Barta and Temple with polynomials for a quadratic-plus-quartic potential in a disc

(a) A particle in the unit disc, with ψ = 0 on the boundary, has H = −∇² + V with V = −2r² − 2r⁴ (ħ²/2m = 1). E₀ is its lowest energy with angular momentum ℓ = 1. Enclose E₀.
(b) As in (a), with V = −2r² − 8r⁴.
(c) As in (a), with V = −2r² − 12r⁴.

Bounds are rounded outwards (lower ones down, upper ones up), the second level without V is rounded down, and energy variances are rounded up. Gaps and percentages come from the rounded numbers as printed.

(a) Writing ψ = re^(iθ)f(r) makes f a radial function in 4 dimensions, with ∇²f = f″ + 3f′/r and weight r³.

If f > 0 inside, Barta's inequality gives E₀ ≥ inf U, where U = Hf/f.

For f = (1 − r²)(1 − r²/2) = 1 − 3r²/2 + r⁴/2, Hf = 12 − 14r² + r⁴ + 2r⁶ − r⁸, and
  (2 − r²)(U − 12) = 8r² − 2r⁴ + 2r⁶ = 2r²(r² − 1/2)² + 15r²/2 ≥ 0
so E₀ ≥ 12.

Without V the second level of this sector is j² > 49, with j the second zero of the Bessel function of order 1. As
  V + 4 = 4 − 2r² − 2r⁴ = (1 − r²)(4 + 2r²) ≥ 0
H's second level is E₁ ≥ 49 − 4 = 45 = ρ. If E₁ ≥ ρ, then (H − E₀)(H − ρ) ≥ 0, so a state of mean energy η < ρ and variance σ² gives Temple's bounds η − σ²/(ρ − η) ≤ E₀ ≤ η.

For f = 1 − 7r²/4 + 11r⁴/12 − r⁶/6, (H − 14)f = r²/2 − 10r⁴/3 + 4r⁶ − 3r⁸/2 + r¹⁰/3. Averaging over the normalized measure, ⟨rⁿ⟩ = 4/(n + 4). Then
  ‖f‖² = ⟨1 − 7r²/2 + 235r⁴/48 − 85r⁶/24 + 205r⁸/144 − 11r¹⁰/36 + r¹²/36⟩ = 1 − 7/3 + 235/96 − 17/12 + 205/432 − 11/126 + 1/144 = 557/6048
  (f, (H − 14)f) = ⟨r²/2 − 101r⁴/24 + 247r⁶/24 − 419r⁸/36 + 517r¹⁰/72 − 21r¹²/8 + 5r¹⁴/9 − r¹⁶/18⟩ = 1/3 − 101/48 + 247/60 − 419/108 + 517/252 − 21/32 + 10/81 − 1/90 = −2369/90720
  ‖(H − 14)f‖² = ⟨r⁴/4 − 10r⁶/3 + 136r⁸/9 − 169r¹⁰/6 + 79r¹²/3 − 128r¹⁴/9 + 59r¹⁶/12 − r¹⁸ + r²⁰/9⟩ = 1/8 − 4/3 + 136/27 − 169/21 + 79/12 − 256/81 + 59/60 − 2/11 + 1/54 = 5977/249480
so η = 14 + (−2369/90720)/(557/6048) = 114601/8355 and σ² = (5977/249480)/(557/6048) − (2369/8355)² < 0.18. Thus E₀ ≥ 114601/8355 − 0.18/(45 − 114601/8355) > 13.7107.

So 13.7107 ≤ E₀ ≤ 13.7165, a gap of 0.039% of the kinetic energy (14.7). Numerically (uncertified) E₀ ≈ 13.71258. On the same scale the lower bounds 12.0000 and 13.7107 miss it by 12% and 0.013%, and the upper by 0.027%.

(b) For f = (1 − r²)(1 − r²/2) = 1 − 3r²/2 + r⁴/2, Hf = 12 − 14r² − 5r⁴ + 11r⁶ − 4r⁸, and
  (2 − r²)(U − 12) = 8r² − 14r⁴ + 8r⁶ = 8r²(r² − 7/8)² + 15r²/8 ≥ 0
so E₀ ≥ 12.

For f = (1 − r²)(1 − 17r²/30 + 19r⁴/300) = 1 − 47r²/30 + 63r⁴/100 − 19r⁶/300, Hf = 188/15 − 428r²/25 − 137r⁴/75 + 1691r⁶/150 − 737r⁸/150 + 38r¹⁰/75, and
  (1 − r)(1 + r)(300 − 170r² + 19r⁴)(U − 25/2) = 10 + 739r² − 5821r⁴/2 + 7239r⁶/2 − 1474r⁸ + 152r¹⁰ = r²(r² − 5/8)²[(1 − r²)(1132 − 152r²) + 6585/8] + (1119/32)(r² − 1/3)² + (587/96 − 721r²/512) ≥ 0
so E₀ ≥ 25/2 = 12.5.

As
  V + 10 = 10 − 2r² − 8r⁴ = (1 − r²)(10 + 8r²) ≥ 0
H's second level is E₁ ≥ 49 − 10 = 39 = ρ.

For f = 1 − 3r²/2 + r⁴/2, (H − 13)f = −1 + 11r²/2 − 23r⁴/2 + 11r⁶ − 4r⁸. Averaging over the normalized measure, ⟨rⁿ⟩ = 4/(n + 4). Then
  ‖f‖² = ⟨1 − 3r² + 13r⁴/4 − 3r⁶/2 + r⁸/4⟩ = 1 − 2 + 13/8 − 3/5 + 1/12 = 13/120
  (f, (H − 13)f) = ⟨−1 + 7r² − 81r⁴/4 + 31r⁶ − 105r⁸/4 + 23r¹⁰/2 − 2r¹²⟩ = −1 + 14/3 − 81/8 + 62/5 − 35/4 + 23/7 − 1/2 = −19/840
  ‖(H − 13)f‖² = ⟨1 − 11r² + 213r⁴/4 − 297r⁶/2 + 1045r⁸/4 − 297r¹⁰ + 213r¹² − 88r¹⁴ + 16r¹⁶⟩ = 1 − 22/3 + 213/8 − 297/5 + 1045/12 − 594/7 + 213/4 − 176/9 + 16/5 = 31/2520
so η = 13 + (−19/840)/(13/120) = 1164/91 and σ² = (31/2520)/(13/120) − (19/91)² < 0.07. Thus E₀ ≥ 1164/91 − 0.07/(39 − 1164/91) > 12.78853.

So 12.78853 ≤ E₀ ≤ 12.79121, a gap of 0.018% of the kinetic energy (14.7). Numerically (uncertified) E₀ ≈ 12.789200. On the same scale the lower bounds 12.00000, 12.50000 and 12.78853 miss it by 5.4%, 2.0% and 0.0046%, and the upper by 0.014%.

(c) For f = (1 − r²)(1 − 7r²/15) = 1 − 22r²/15 + 7r⁴/15, Hf = 176/15 − 66r²/5 − 136r⁴/15 + 50r⁶/3 − 28r⁸/5, and
  (1 − r)(1 + r)(15 − 7r²)(U − 176/15) = 902r²/15 − 3272r⁴/15 + 250r⁶ − 84r⁸ = r²(r² − 2/3)²(134 − 84r²) + 4r²(r² − 4/15)² + 22r²/75 ≥ 0
so E₀ ≥ 176/15 > 11.7333.

As
  V + 14 = 14 − 2r² − 12r⁴ = (1 − r²)(14 + 12r²) ≥ 0
H's second level is E₁ ≥ 49 − 14 = 35 = ρ.

For f = 1 − 3r²/2 + r⁴/2, (H − 12)f = 4r² − 15r⁴ + 17r⁶ − 6r⁸. Averaging over the normalized measure, ⟨rⁿ⟩ = 4/(n + 4). Then
  ‖f‖² = ⟨1 − 3r² + 13r⁴/4 − 3r⁶/2 + r⁸/4⟩ = 1 − 2 + 13/8 − 3/5 + 1/12 = 13/120
  (f, (H − 12)f) = ⟨4r² − 21r⁴ + 83r⁶/2 − 39r⁸ + 35r¹⁰/2 − 3r¹²⟩ = 8/3 − 21/2 + 83/5 − 13 + 5 − 3/4 = 1/60
  ‖(H − 12)f‖² = ⟨16r⁴ − 120r⁶ + 361r⁸ − 558r¹⁰ + 469r¹² − 204r¹⁴ + 36r¹⁶⟩ = 8 − 48 + 361/3 − 1116/7 + 469/4 − 136/3 + 36/5 = 3/140
so η = 12 + (1/60)/(13/120) = 158/13 and σ² = (3/140)/(13/120) − (2/13)² = 206/1183. Thus E₀ ≥ 158/13 − (206/1183)/(35 − 158/13) = 25252/2079 > 12.1462.

So 12.1462 ≤ E₀ ≤ 12.1539, a gap of 0.052% of the kinetic energy (14.8). Numerically (uncertified) E₀ ≈ 12.15060. On the same scale the lower bounds 11.7333 and 12.1462 miss it by 2.8% and 0.030%, and the upper by 0.022%.